Beyond T2 with three-electron density matrices: H₂BNHCHCH₂ with its C1–C2–N–B dihedral at 90°, (6e, 6o)

The model geometry is planar Cs, with these bond lengths in Å: C1–C2 1.33; C2–N 1.38; B–N 1.39; C1–H1 1.07; C1–H2 1.08; C2–H3 1.08; N–H4 1.01; B–H5 1.17; B–H6 1.17. Angles: N–C2–C1 124°, B–N–C2 127°, H3–C2–C1 122°, H1–C1–C2 121°, H2–C1–C2 122°, H4–N–C2 112°, H5–B–N 119°, H6–B–N 119°. Dihedrals: B–N–C2–C1 180°, N–C2–C1–H1 180°, H5–B–N–C2 0°. From there the two halves turn rigidly about C2–N, until the dihedral C1–C2–N–B is 90°. H is the Coulomb Hamiltonian of 6 electrons in the 6 natural orbitals of a singlet CASSCF/6-31G solution, with 12 inner orbitals kept full. This finite model is defined by its integrals in double precision, and its lower bounds say nothing about the continuum.

Orbitals (main atomic weights):
1: σ(C2–N); N 2p 46%, C2 2p 33%
2: π(B–N); N 2p 80%, B 2p 17%
3: π(C1–C2); C1 2p 50%, C2 2p 49%
4: π*(C1–C2); C1 2p 49%, C2 2p 49%
5: π*(B–N); B 2p 49%, N 2p 16%, non-valence 31%
6: σ*(C2–N); C2 2p 35%, N 2p 28%, C2 2s 20%

The determinant Φ with occupations |222000⟩ lies at −158.2940 hartree. E is H's lowest singlet eigenvalue, in millihartree (mEh) from there, and −E will be called the correlation energy. How much of the gap that the two-electron conditions leave do the four three-electron conditions close, and which of them matter?

Energy bounds are rounded outwards (lower ones down, upper ones up). The gaps and percentages that follow come from the printed numbers.

⟨H⟩ is linear in the one- and two-electron density matrices (the moments), so its minimum under conditions that every state obeys is a lower bound, here certified in interval arithmetic. The minimizing moments are called the optimum. With annihilators a, occupations n = a†a and their total N, ⟨B†B⟩ ≥ 0 for any linear combination B of monomials aa (D), a†a† (Q) or a†a (G). For aaa (T1) or a†aa (T2), the three-electron terms cancel in ⟨B†B + BB†⟩ ≥ 0. The moments are spin-invariant, and obey the sum rules ⟨X(N − 6)⟩ = ⟨XS_z⟩ = 0 for X = 1 or a†a.

Full CI (175 singlet functions) gives a state Ψ with the leading weights |222000⟩ 0.933, |220200⟩ 0.045, |202020⟩ 0.0087, |022002⟩ 0.0056, |112011⟩ 0.0047, |121101⟩ 0.0011. Ψ proves E ≤ −73.0609 and is numerically exact, so a lower bound's gap to that is its own slack. With two-electron moments alone:
conditions | E ≥ | gap | gap over −E | seconds
DQG | −76.85 | 3.7891 | 5.2% | 0.2
DQG+T1 | −73.705 | 0.6441 | 0.88% | 0.3
DQG+T1+T2 | −73.1643 | 0.1034 | 0.14% | 2.1

T1 and T2 each ask only that a sum of two squares be positive. With three-electron moments as further unknowns, each square can be held positive alone: ⟨B†B⟩ ≥ 0 for B of type aaa (D3) and a†a†a† (Q3), which add up to T1, and a†aa (E3) and a†a†a (F3), which add up to T2. The sum rules, now also with X = a†a†aa, tie the 20 electron triples to the 15 pairs. The unknowns grow from 372 to 3,067, and the new conditions are matrices of these sizes.
operators | size
D3, Q3, spin 1/2 | 70
D3, Q3, spin 3/2 | 20
E3, F3, spin 1/2 | 216
E3, F3, spin 3/2 | 90

Each line below adds some of them to DQG+T1+T2. An eigenvalue is the least value of a condition's mean square over B with coefficients of norm 1, and the last column has those below −10⁻⁵ of the conditions left out, at the optimum found. That optimum is uncertified. Its three-electron moments do not enter ⟨H⟩ and need not be unique, so one violated inequality can sometimes be mended at no cost, even where the whole condition cannot.
added | E ≥ | gap over −E | share of the DQG+T1+T2 gap closed | seconds | eigenvalues
D3 and Q3 | −73.1635 | 0.14% | 0.8% | 29 | E3 −0.0011, F3 −0.0011
E3 | −73.0668 | 0.0081% | 94% | 34 | Q3 −0.00013, F3 −0.00016
F3 | −73.0674 | 0.0089% | 94% | 29 | D3 −0.00023, E3 −0.00033
E3 and F3 | −73.0625 | 0.0022% | 98% | 35 | –
all four | −73.0624 | 0.0021% | 99% | 39 | –

With D3 and Q3, the optimum violates E3, for example on orbitals 1 [σ(C2–N)], 2 [π(B–N)], 4 [π*(C1–C2)], 5 [π*(B–N)] and 6 [σ*(C2–N)]. Take B₁ = a†₅↑a₄↑a₂↑, B₂ = a†₁↓a₆↓a₄↑ and B₃ = a†₂↓a₅↓a₄↑.
rounded mean of | Ψ | optimum
B₁†B₁ = n₂↑n₄↑(1−n₅↑) = n₂↑n₄↑ − n₂↑n₄↑n₅↑ | 0.04584 | 0.04574
B₂†B₂ = (1−n₁↓)n₄↑n₆↓ | 0.00071 | 0.00062
B₃†B₃ = (1−n₂↓)n₄↑n₅↓ | 0.00065 | 0.00061
B₁†B₂ = n₄↑a†₁↓a†₂↑a₆↓a₅↑ | 0.00175 | 0.00176
B₁†B₃ = −n₄↑a†₂↑a†₂↓a₅↓a₅↑ | 0.00452 | 0.00535
B₂†B₃ = −n₄↑a†₂↓a†₆↓a₅↓a₁↓ | 0.00013 | −0.00033
For B = B₁ − 3B₂ − 5B₃, the last column gives ⟨B†B⟩ = 0.04574 + 9×0.00062 + 25×0.00061 − 6×0.00176 − 10×0.00535 − 30×0.00033 = −0.00739, against 0.01668 in Ψ. T2 lets this pass, because the optimum's ⟨BB†⟩ is about 31, which makes up for it. Imposing this 3×3 block alone gains next to nothing.

With E3, the optimum violates F3, for example on orbitals 1 [σ(C2–N)], 2 [π(B–N)], 3 [π(C1–C2)], 4 [π*(C1–C2)] and 5 [π*(B–N)]. Take B₁ = a†₁↑a†₅↑a₂↓, B₂ = a†₁↑a†₂↑a₅↓ and B₃ = a†₃↑a†₄↑a₁↓.
rounded mean of | Ψ | optimum
B₁†B₁ = (1−n₁↑)n₂↓(1−n₅↑) = n₂↓ − n₁↑n₂↓ − n₂↓n₅↑ + n₁↑n₂↓n₅↑ | 0.006475 | 0.006471
B₂†B₂ = (1−n₁↑)(1−n₂↑)n₅↓ | 0.000128 | 0.000132
B₃†B₃ = n₁↓(1−n₃↑)(1−n₄↑) | 0.000029 | 0.000030
B₁†B₂ = −(1−n₁↑)a†₂↑a†₂↓a₅↓a₅↑ | 0.000894 | 0.000894
B₁†B₃ = a†₂↓a₅↑a₁↑a†₃↑a†₄↑a₁↓ = −a†₂↓a†₃↑a†₄↑a₅↑a₁↓a₁↑ | −0.000006 | −0.000001
B₂†B₃ = a†₅↓a₂↑a₁↑a†₃↑a†₄↑a₁↓ = −a†₃↑a†₄↑a†₅↓a₂↑a₁↓a₁↑ | 0.000001 | 0.000053
For B = B₁ − 6B₂ + 5B₃, the last column gives ⟨B†B⟩ = 0.006471 + 36×0.000132 + 25×0.000030 − 12×0.000894 − 10×0.000001 − 60×0.000053 = −0.001945, against 0.000960 in Ψ. T2 lets this pass, because the optimum's ⟨BB†⟩ is about 34, which makes up for it. Imposing this 3×3 block alone gains next to nothing.

With F3, the optimum violates E3, for example on orbitals 1 [σ(C2–N)], 3 [π(C1–C2)], 4 [π*(C1–C2)], 5 [π*(B–N)] and 6 [σ*(C2–N)]. Take B₁ = a†₆↓a₃↓a₃↑, B₂ = a†₆↓a₄↓a₄↑ and B₃ = a†₁↓a₅↓a₅↑.
rounded mean of | Ψ | optimum
B₁†B₁ = n₃↑n₃↓(1−n₆↓) = n₃↑n₃↓ − n₃↑n₃↓n₆↓ | 0.94452 | 0.94451
B₂†B₂ = n₄↑n₄↓(1−n₆↓) | 0.04534 | 0.04536
B₃†B₃ = (1−n₁↓)n₅↑n₅↓ | 0.00017 | 0.00017
B₁†B₂ = (1−n₆↓)a†₃↑a†₃↓a₄↓a₄↑ | −0.20682 | −0.20685
B₁†B₃ = a†₃↑a†₃↓a₆↓a†₁↓a₅↓a₅↑ = −a†₁↓a†₃↑a†₃↓a₆↓a₅↓a₅↑ | −0.00004 | 0.00001
B₂†B₃ = a†₄↑a†₄↓a₆↓a†₁↓a₅↓a₅↑ = −a†₁↓a†₄↑a†₄↓a₆↓a₅↓a₅↑ | 0.00001 | −0.00019
For B = 2B₁ + 9B₂ + 7B₃, the last column gives ⟨B†B⟩ = 4×0.94451 + 81×0.04536 + 49×0.00017 − 36×0.20685 + 28×0.00001 − 126×0.00019 = −0.00973, against 0.01357 in Ψ. T2 lets this pass, because the optimum's ⟨BB†⟩ is about 49, which makes up for it. Imposing this 3×3 block alone gains next to nothing.

The optima can be compared with Ψ. In this selection, n with no arrow counts both spins.
rounded mean of | Ψ | all four | DQG+T1+T2 | DQG
n₁ | 1.982 | 1.982 | 1.982 | 1.980
n₂ | 1.976 | 1.976 | 1.976 | 1.974
n₃ | 1.907 | 1.907 | 1.907 | 1.904
n₄ | 0.093 | 0.093 | 0.093 | 0.096
n₅ | 0.024 | 0.024 | 0.024 | 0.026
n₆ | 0.018 | 0.018 | 0.019 | 0.020
a†₄↑a†₄↓a₃↓a₃↑ | −0.209 | −0.209 | −0.209 | −0.210
a†₅↑a†₅↓a₂↓a₂↑ | −0.095 | −0.095 | −0.095 | −0.099
a†₆↑a†₆↓a₁↓a₁↑ | −0.077 | −0.077 | −0.077 | −0.083

So −73.0624 ≤ E ≤ −73.0609. The three-electron conditions divide the gap by about 0.1034/0.0015 = 69, for 19 times the run time.